A conformal image of the disc, of degree 5

The region is the image of |z| < 1 under f = z + z²/2 + z³/6 + z⁴/8 + z⁵/10. Bound the lowest eigenvalue λ of the continuum −∇² with a hard wall.

Bounds are rounded outwards (lower ones down, upper ones up). Gaps and percentages come from the printed bounds.

Here f′ = 1 + z + z²/2 + z³/2 + z⁴/2. As (1 − z)f′ = 1 − z²/2 − z⁵/2 has a positive real part, f is close-to-convex and so one-to-one (Kaplan). Pulled back to the disc, with z = r exp(iθ), the problem is −∇²ψ = λ|f′|²ψ. The area is π(1 + 1/2 + 1/12 + 1/16 + 1/20) ≤ 1.69584π, so with j = 2.4048255…, Faber–Krahn gives λ ≥ j²/1.69584 ≥ 3.410. The trial state 1 − r² gives λ ≤ 1/(1/6 + 1/24 + 1/240 + 1/480 + 1/840) ≤ 4.635. The torsion function solves −∇²w₁ = |f′|² term by term:

source | term of w₁ | ∫source×w₁/π
1 | (1 − r²)/4 | 17/96
r² | (1 − r⁴)/16 | 331/5376
r⁴/4 | (1 − r⁶)/144 | 0.007897
r⁶/4 | (1 − r⁸)/256 | 0.004822
r⁸/4 | (1 − r¹⁰)/400 | 0.003256
2r × cos θ | (r − r³)/4 × cos θ | 11/192
r³ × cos θ | (r − r⁵)/24 × cos θ | 0.014658
r⁵/2 × cos θ | (r − r⁷)/96 × cos θ | 0.004467
r⁷/2 × cos θ | (r − r⁹)/160 × cos θ | 0.003013
r² × cos 2θ | (r² − r⁴)/12 × cos 2θ | 1/160
r⁴ × cos 2θ | (r² − r⁶)/32 × cos 2θ | 0.003832
r⁶/2 × cos 2θ | (r² − r⁸)/120 × cos 2θ | 0.001297
r³ × cos 3θ | (r³ − r⁵)/16 × cos 3θ | 1/384
r⁵ × cos 3θ | (r³ − r⁷)/40 × cos 3θ | 0.001756
r⁴ × cos 4θ | (r⁴ − r⁶)/20 × cos 4θ | 1/1200

The last column adds up to m₁ ≤ 0.35064. The disc with the same torsional rigidity πm₁ has a lower level (Kohler-Jobin), so λ ≥ j²/√(8m₁) ≥ 3.4529. Iterate −∇²wₙ₊₁ = |f′|²wₙ exactly, with mₙ = ∫|f′|²wₙ/π and m₀ = area/π. Then wₙ has the energy m₂ₙ₋₁/m₂ₙ, an upper bound, and the variance m₂ₙ₋₂/m₂ₙ − (m₂ₙ₋₁/m₂ₙ)². From below, Payne–Rayner's (∫ψ)² ≥ (4π/λ)∫ψ² gives λ²ⁿ⁺¹ ≥ 4/m₂ₙ, and Temple can use λ₂ ≥ 6.82, twice Faber–Krahn's bound (Krahn–Szegő).

n | m₂ₙ₋₁ | m₂ₙ | variance | Payne–Rayner | Temple | upper | Temple's gap/upper | time so far
1 | 0.3506302 | 0.09733956 | 4.446 | 3.4508 | 2.220 | 3.603 | 38% | 2 ms
2 | 0.02789999 | 0.008038322 | 0.062 | 3.4624 | 3.452 | 3.471 | 0.55% | 10 ms
3 | 0.002318095 | 0.0006686097 | 0.0021 | 3.4638 | 3.46641 | 3.46704 | 0.018% | 50 ms

The best mixtures of the first two, three and four iterates put λ in [3.4586, 3.4675], [3.466874, 3.466897] and [3.466895, 3.466896]. Against the last upper bound, Faber–Krahn is 1.6% too low, and Kohler-Jobin 0.40%.